Gap of a valence-bond solid of spin 5/2

An infinite chain repeats the sites A, B, of spins 5/2, 5/2. H = Σhᵢ has 3P(5) on AB and 2P(2) + P(3) + P(4) + 3P(5) on BA, where P(J) projects two neighbours on total spin J. Bound the bulk gap Δ.

All bounds are rounded outwards (lower ones down, upper ones up). The percentage width comes from the printed bounds, as does the percentage after “at least”, which is rounded down.

The ground state Ω has n = 1, 4 spin-½ singlets on AB, BA, which caps J at 4, 1, and is unique by the AKLT argument. With x = Sᵢ·Sᵢ₊₁:
AB: J = 0, 1, 2, 3, 4, 5 has x = −35/4, −31/4, −23/4, −11/4, 5/4, 25/4, so h = (4x + 35)(4x + 31)(4x + 23)(4x + 11)(4x − 5)/38707200
BA: J = 0, 1, 2, 3, 4, 5 has x = −35/4, −31/4, −23/4, −11/4, 5/4, 25/4

Upper bounds. The single mode ΣuᵢSᵢᶻΩ is orthogonal to Ω. Sᵢᶻ raises a bond's total spin J by at most 1, so the bond costs K|uᵢ − uᵢ₊₁|², with K the product of the top J's probability, the mean squared matrix element and the first penalty. Correlations are ⟨SᵢᶻSⱼᶻ⟩ = (Sᵢ+1)(Sⱼ+1)/3 times −n/(n+2) for each bond between.
bond | J: probability | squared element | K | −n/(n+2)
AB | 0: 1/15, 1: 14/75, 2: 4/15, 3: 7/25, 4: 1/5 | 4 → 5: 55/108 | 11/36 | −1/3
BA | 0: 5/12, 1: 7/12 | 1 → 2: 16/9 | 56/27 | −2/3
For uᵢ = (−1)ⁱ a cell has energy 257/27 and squared norm 21, so Δ ≤ 257/567. Optimizing a plane wave that alters Ω's matrix-product tensors on 1, 2, 3 sites (13, 112, 368 parameters, 0.8 s) gives Δ ≤ 0.403, 0.314, 0.301 at a phase per cell of 0. On 2 sites, waves with Sᶻ = 0, 1, 2 give 0.314, 0.314, 0.800.

On three sites the penalized spins of the two bonds overlap by 6j symbols. The lowest sectors of h₁ + h₂ with several states in which both bonds can be penalized:
sites | total spin | bond spins | overlaps | least nonzero level
ABA | 5/2 | 5 × 2,3,4,5 | [[5√55/84,5√77/252,√11/84,1/252]] | (E − 1)(21168E⁴ − 190512E³ + 587095E² − 716423E + 294624) = 0, E = 0.9066
ABA | 7/2 | 5 × 2,3,4,5 | [[5√33/42,√77/21,1/7,1/42]] | (E − 1)(588E⁴ − 5292E³ + 15055E² − 14603E + 3564) = 0, E = 0.3637
ABA | 9/2 | 5 × 2,3,4,5 | [[√3003/84,√65/12,√91/28,1/12]] | 1
ABA | 11/2 | 5 × 3,4,5 | [[√182/18,√14/6,2/9]] | 1
ABA | 13/2 | 5 × 4,5 | [[√3/2,1/2]] | 2E² − 14E + 21 = 0, E = (7 − √7)/2
BAB has the same least levels as ABA.
Over all sectors, listed or not, the nonzero levels are at least 0.3637 on ABA and BAB. As H² ≥ Σ(hᵢ + hᵢ₊₁)² − Σhᵢ², and h² is at most its largest weight times h, H² ≥ γH holds with γ, set by AB, equal to 0.3637 + 0.3637 − 3, which is not positive.

Lower bounds. Let εₘ be the least nonzero level of m consecutive terms with open ends. Terms more than 1 apart commute, so their products are ≥ 0, and ‖h‖ ≤ 3. Squaring the block and adding its translates, as Knabe did, then gives Δ ≥ (mεₘ − 3)/(m − 1), which no length below makes positive. More flexibly, a semidefinite program makes Σᵢⱼhᵢhⱼ/(m − |i − j|) − γΣhᵢ/m + Y⊗1 − 1⊗Y ≥ 0 on the block, where Y acts on the excited states of m − 1 terms, within each total spin. Over all translates Y cancels and only distant products are missing, so H² ≥ γH and Δ ≥ γ.
m | largest matrix | εₘ ≥ | its total spin and sites | unknowns in Y | γ | seconds
2 | 6 | 0.3637 | 7/2, ABA | 5 | fails (≈ −1.4) | 0.05
3 | 24 | 0.3130 | 2, ABAB | 118 | 0.0441 | 0.3
4 | 120 | 0.3405 | 7/2, ABABA | 2701 | 0.260 | 8

What mattered at m = 3. Each version of that inequality is limited by a worst block state (uncertified), whose products at distance 0, 1, … add up to about the best γ, in units of its energy. With Y = 0 it has 19.6, 60.8, 19.6% of its energy on successive terms, whereas Y forces equal shares, on average over where the block starts.
version | % of its energy in the leading parts of h | products by distance | γ
Y = 0 | BA(2): 58, AB(5): 39, BA(4): 2, BA(3): 1, the rest: <1 | 2.360, −2.863, 0.085 | none
no products beyond distance 1 | BA(2): 41, AB(5): 40, BA(3): 17, BA(4): 2, the rest: <1 | 2.213, −3.099 | none
full | BA(2): 45, AB(5): 41, BA(3): 13, BA(4): 1, the rest: <1 | 2.2626, −2.4774, 0.2589 | 0.0441

So 0.260 ≤ Δ ≤ 0.301, a width of 14% of the upper bound. The bound from the best explicit u above is too high by at least 50%.